Rydberg blockade on a hexagonal bipyramid, at detuning Δ = −1

Among 8 atoms, the blockaded pairs are the path 1–2–…–7, 1–6, 1–7, 1–8, 2–7, 2–8, 3–7, 3–8, 4–7, 4–8, 5–7, 5–8, 6–8. No such pair may be doubly excited. In units of half the Rabi frequency, H = −Σ σˣᵢ − Δk on the allowed configurations, where k counts excited atoms and Δ = −1. Bound the lowest energy E₀.

Bounds, including those on Hψ/ψ, ⟨k⟩ and the cliques' levels, are rounded outwards (lower ones down, upper ones up). Widths come from the printed bounds.

Keeping the blockade only inside the cliques {1,6,8}, {2,3,7}, {4,5} enlarges the space, which can only lower the energy. Each clique is then a superatom whose drive grows as √size, with lowest level −(−1 + √(1 + 4×3))/2 > −1.303 and −(−1 + √(1 + 4×2))/2 = −1, so E₀ ≥ −2×1.303 − 1 = −3.606.

Off-diagonal elements are ≤ 0, so E₀ ≥ min Hψ/ψ for any ψ > 0 (Barta). The N(k) configurations with k excitations leave at most F(k) atoms free to be excited. Take ψ = 0.45ᵏ. Then Hψ/ψ (last column) is lowest for an excited set that leaves the most free:
k | N | such a set | its free atoms | F | −k/0.45 + k − 0.45F ≥
0 | 1 | {} | {1…8} | 8 | −3.6
1 | 8 | {1} | {3,4,5} | 3 | −2.58
2 | 10 | {1,3} | {5} | 1 | −2.9
3 | 2 | {1,3,5} | {} | 0 | −3.67
So this ψ gives E₀ ≥ −3.67. From above, ψ = 0.4ᵏ weights the rows by N×0.16ᵏ ≈ 1, 1.28, 0.256, 0.00819. The unrounded weights give ⟨k⟩ ≥ 0.714, so E₀ ≤ −(−1 + 2/0.4)⟨k⟩ ≤ −2.85.

Now let ψ be any function of k. Barta gives E₀ ≥ −3.01 if every ratio r(k) = ψ(k+1)/ψ(k) has F(k)r(k) ≤ 3.01 + k − k/r(k−1). Rounding each down:
  r(0) = 3.01/8 → 0.376
  r(1) = (3.01 + 1 − 1/0.376)/3 → 0.45
  r(2) = (3.01 + 2 − 2/0.45)/1 → 0.565
and finally 3.01 + 3 − 3/0.565 ≈ 0.70 ≥ 0. This is a tridiagonal eigenproblem with squared off-diagonals (k+1)F(k) = 8, 6, 3. Rayleigh's upper bound replaces F(k) by its mean (k+1)N(k+1)/N(k), giving 8, 2²×10/8 ≈ 5.00, 3²×2/10 ≈ 1.80.

Or each excited atom brings its own factor:
atoms | neighbours | factor | true occupation ≈
1…6 | 1: {2,6,7,8} | 0.46 | 0.10
7, 8 | 7: {1…6} | 0.36 | 0.04
Of the 21 configurations, none is worse than the first of these three:
  {7,8} excited, none free: 2 − 2/0.36 ≥ −3.556
  {1,3,5} excited, none free: 3 − 3/0.46 ≥ −3.522
  none excited, all free: −6×0.46 − 2×0.36 ≥ −3.480
So E₀ ≥ −3.556, against −3.67 with one factor.

Barta's and Rayleigh's bounds, each optimized separately, with parameters counted after symmetry and widths relative to the 2.89891 that driving provably gains:
  ψ(k), from the two tridiagonal eigenvalues (3 parameters): [−3.0001, −2.8759], 4.3%
  a factor per excited atom (2 parameters): [−3.4978, −2.8885], 21%
  × a function of k (4 parameters): [−2.9694, −2.8964], 2.5%
  × a factor per free atom (6 parameters): [−2.89892, −2.89891], <0.001%
  eigenvector (all 21 configurations): [−2.89892, −2.89891]

Elsewhere ψ(k) gives [−1.61, −1.58] at Δ = −4, [−3.94, −3.70] at Δ = 0, [−7.45, −7.03] at Δ = 2 and [−60.15, −60.09] at Δ = 20. For large Δ the ends approach −3Δ − 3/Δ and −3Δ − 1.80/Δ.